Boundary terms in a cluster bound for the pair-hopping model on the triangular bilayer at n = 1

Spin-½ electrons move on an infinite two-dimensional lattice with sites A and B in each cell. Each cell's bonds, with the far end's cell offset in brackets, are of two types:
  α: A–A(1,0), B–B(1,0), A–A(0,1), B–B(0,1), A–A(1,1), B–B(1,1)
  β (between the layers): A–B
Each site has seven bonds.

  H = Σ_bonds [−t T_ij − W P_ij] + Σ_sites U d_i,

with T_ij = Σ_σ (c†_iσ c_jσ + h.c.), n_i = n_i↑ + n_i↓, d_i = n_i↑ n_i↓ and P_ij = c†_i↑ c†_i↓ c_j↓ c_j↑ + h.c. Here t = 1, W = 2 and U = 2. There is n = 1 electron per site, and e is the ground-state energy per site.

Take the cluster A00 B00 A01 A10 A11 B11, with sites numbered 1 to 6 in that order. Sites are named by position, so B10 is site B of cell (1,0). Which equalities between the means of equivalent operators raise its lower bound on e most, once the weights of H's own terms are optimized?

Bounds are rounded outwards (lower ones down, upper ones up). Gaps and percentages come from the printed numbers.

Averaging a ground state over the lattice's symmetries keeps its energy and gives equivalent terms equal means. All sites are equivalent. So if a cluster operator h has the same total coefficient, for each type of term, as one cell of H − μ Σ n_i, then 2e − 2μ = ⟨h⟩, which is at least the lowest level λ of h over all sectors of particle number and Sᶻ. Each bound has its own best μ, and a cluster's means refer to a mixture of the lowest states of h with the right density. The cluster has the bonds α 13 14 15 26 35 45, β 12 56. Equal weights give
  h = −(T_13 + T_14 + T_15 + T_26 + T_35 + T_45) − 0.5(T_12 + T_56) + (2/3)(d_1 + d_2 + d_3 + d_4 + d_5 + d_6) − 2(P_13 + P_14 + P_15 + P_26 + P_35 + P_45) − (P_12 + P_56) − μ[(1/3)(n_1 + n_2 + n_3 + n_4 + n_5 + n_6)],
and e ≥ −5.3690 at μ ≈ 0.00. The largest sector has 400 states. Some of the means that should agree are (uncertified)
  d_1 0.373, d_2 0.345, d_3 0.462;
  T_13 0.782, T_15 0.538, T_26 1.798;
  P_13 0.536, P_15 0.393, P_26 0.653;
  n_1 0.924, n_2 1.002, n_3 1.075.
The optimized weights, at μ = 1.61, round to
  h = −4.47(T_13 + T_14 + T_35 + T_45)/4 − 1.51 T_15 − 0.02 T_26 − (T_12 + T_56)/2 − 7.83(P_13 + P_14 + P_35 + P_45)/4 − 4.42 P_15 + 0.25 P_26 − 2(P_12 + P_56)/2 − 2.35(d_1 + d_5)/2 + 0.46(d_2 + d_6)/2 + 5.89(d_3 + d_4)/2 − 0.08(n_1 + n_5)/2 − 0.19(n_2 + n_6)/2 − 2.95(n_3 + n_4)/2.
With 0, 1, 2, … electrons the lowest levels are about 0.00, −3.78, −10.54, −11.45, −12.325, −12.352, −12.358, −12.356, −12.338, −10.66, −9.94, −4.89, −2.44. The proved minimum gives e ≥ [−12.3577 + 1.61 × 2]/2 ≥ −4.5689. A separate certificate, not shown, has less rounded coefficients, and its own minimum over all particle numbers gives −4.5653.

Upper bounds come from trial states. Uncorrelated sites, filled at random so as to minimize just the on-site terms, have energy 0. A BCS state (on-site pair amplitudes up to 0.45) gives e ≤ −3.1300. Separate strips holding 5/7 of the bonds, in matrix-product states of bond dimension 50, give e ≤ −2.2964. A gap is the distance from a lower bound to −3.1300, relative to the energy 3.1300 gained over the uncorrelated sites.

If operators F and G are equivalent in the lattice, a multiple of F − G may be added to h, and the best one forces ⟨F⟩ = ⟨G⟩. Below, operators are averaged over the permutations generated by (3 4) and (1 5)(2 6). We write R_kij = c†_k↑ c†_k↓ (c_i↓ c_j↑ + c_j↓ c_i↑) + h.c. For the five types of operator whose means disagree most, among simple ones on up to three orbitals, imposing just the most violated relation gives
  n_1 n_3 n_6 − n_2 n_3 n_6, with mean 0.299: e ≥ −4.5622;
  n_1 n_3 − n_2 n_6, with mean 0.217: e ≥ −4.5637;
  R_135 − R_315, with mean 0.216: e ≥ −4.4396;
  n_3 T_15 − n_1 T_35, with mean 0.212: e ≥ −4.4947;
  n_1 n_2 n_5 − n_1 n_2 n_6, with mean 0.189: e ≥ −4.5641.
Each step below makes such trials and keeps the best, reoptimizing all coefficients. An arrow is a translation, and ~ another symmetry.
step | F | G | their sites | ⟨F⟩, ⟨G⟩ before | both after | lower bound | its rise as a share of the starting gap
1 | R_135 | R_315 | A00 A01 A11 ~ A01 A00 A11 | 0.137, −0.079 | 0.010 | −4.4396 | 8.8%
2 | R_213 | R_215 | B00 A00 A01 ~ B00 A00 A11 | −0.055, −0.151 | −0.107 | −4.4210 | 1.3%
3 | n_1 n_3 n_6 | n_2 n_3 n_6 | A00 A01 B11 ~ B00 A01 B11 | 0.601, 0.351 | 0.617 | −4.4151 | 0.4%
4 | R_136 | R_316 | A00 A01 B11 ~ A01 A00 B11 | 0.001, −0.069 | −0.038 | −4.4025 | 0.9%
5 | R_123 | R_216 | A00 B00 A01 ~ B00 A00 B11 | 0.052, −0.004 | 0.032 | −4.3977 | 0.3%
6 | n_2 T_13 | n_1 T_26 | B00 A00 A01 ~ A00 B00 B11 | 0.674, 0.595 | 0.647 | −4.3938 | 0.3%
7 | n_1 n_6 | n_2 n_3 | A00 B11 ~ B00 A01 | 0.958, 0.907 | 0.934 | −4.3892 | 0.3%
8 | R_236 | R_136 | B00 A01 B11 ~ A00 A01 B11 | −0.005, −0.046 | −0.040 | −4.3867 | 0.2%
9 | P_23 | P_16 | B00 A01 ~ A00 B11 | 0.357, 0.330 | 0.323 | −4.3776 | 0.6%
10 | n_1 T_25 | n_2 T_16 | A00 B00 A11 ~ B00 A00 B11 | −0.150, −0.205 | −0.164 | −4.3747 | 0.2%
11 | n_2 T_35 | n_3 T_26 | B00 A01 A11 ~ A01 B00 B11 | 0.573, 0.530 | 0.557 | −4.3730 | 0.1%
12 | n_1 n_2 n_5 | n_1 n_2 n_6 | A00 B00 A11 ~ A00 B00 B11 | 0.632, 0.595 | 0.624 | −4.3717 | 0.1%

At step 2 the largest mismatch, 0.240 between n_1 n_3 n_6 and n_2 n_3 n_6, would have gained 0.0061, against 0.0186 for the one kept.

Optimizing the weights of H's terms imposes 8 relations and gives −4.5653. Whole families, with S_i the spin at i, X_ij = Σ_σ (c†_iσ c_jσ + h.c.) n_i,−σ, Y_ij = Σ_σ (c†_iσ c_jσ + h.c.)(n_i,−σ − n_j,−σ)² and S_ij = ½ c†_i σ c_j + h.c. (σ being the Pauli matrices), add to that:
family | more relations | lower bound | share of that gap closed
+ R_kij | 10 | −4.3948 | 12%
+ X_ij | 7 | −4.4271 | 10%
+ n_k T_ij | 10 | −4.4672 | 6.8%
+ d_k T_ij | 10 | −4.5077 | 4.0%
+ n_k S_i·S_j | 10 | −4.5260 | 2.7%
+ n_i d_j | 7 | −4.5292 | 2.5%
+ d_i d_j | 3 | −4.5367 | 2.0%
+ P_ij | 1 | −4.5428 | 1.6%
+ Y_ij | 3 | −4.5484 | 1.2%
+ S_k·S_ij | 10 | −4.5525 | 0.9%
+ n_i n_j | 3 | −4.5592 | 0.4%
+ n_k n_i n_j | 3 | −4.5593 | 0.4%
+ S_i·S_j | 3 | −4.5601 | 0.4%
+ d_k S_i·S_j | 10 | −4.5602 | 0.4%
+ T_ij | 1 | −4.5627 | 0.2%
+ the families on up to two orbitals together | 28 | −4.3688 | 14%
+ the families on up to three orbitals together | 91 | −4.3477 | 15%
The first eight families' largest mismatches at the optimized weights are R_135 0.137 against R_315 −0.079; X_13 0.350 against X_26 0.246; n_3 T_15 0.728 against n_1 T_35 0.516; d_3 T_15 0.282 against d_1 T_35 0.210; n_1 S_3·S_5 −0.023 against n_3 S_1·S_5 −0.041; n_1 d_5 0.313 against n_2 d_6 0.191; d_1 d_5 0.139 against d_2 d_6 0.069; P_23 0.324 against P_16 0.274.
The last row took 10 s from a warm start, and the twelve chosen relations reach 89% of its gain over their starting point.

The gap 1.2177 of the best bound splits among the terms of H by the difference of their uncertified means:
term | coefficient per site | mean in the bound | in the best trial state | part of the gap
d_i | 2 | 0.44030 | 0.44857 | 0.017
T_ij on α bonds | −3 | 0.54552 | 0.32959 | 0.648
P_ij on α bonds | −6 | 0.52128 | 0.41072 | 0.663
T_ij on β bonds | −0.5 | 0.25760 | 0.32705 | −0.035
P_ij on β bonds | −1 | 0.33534 | 0.41051 | −0.075

Result: −4.3477 ≤ e ≤ −3.1300, a gap of 39%. The lower bound comes from adding the families on up to three orbitals together, by a separate certificate that is not shown.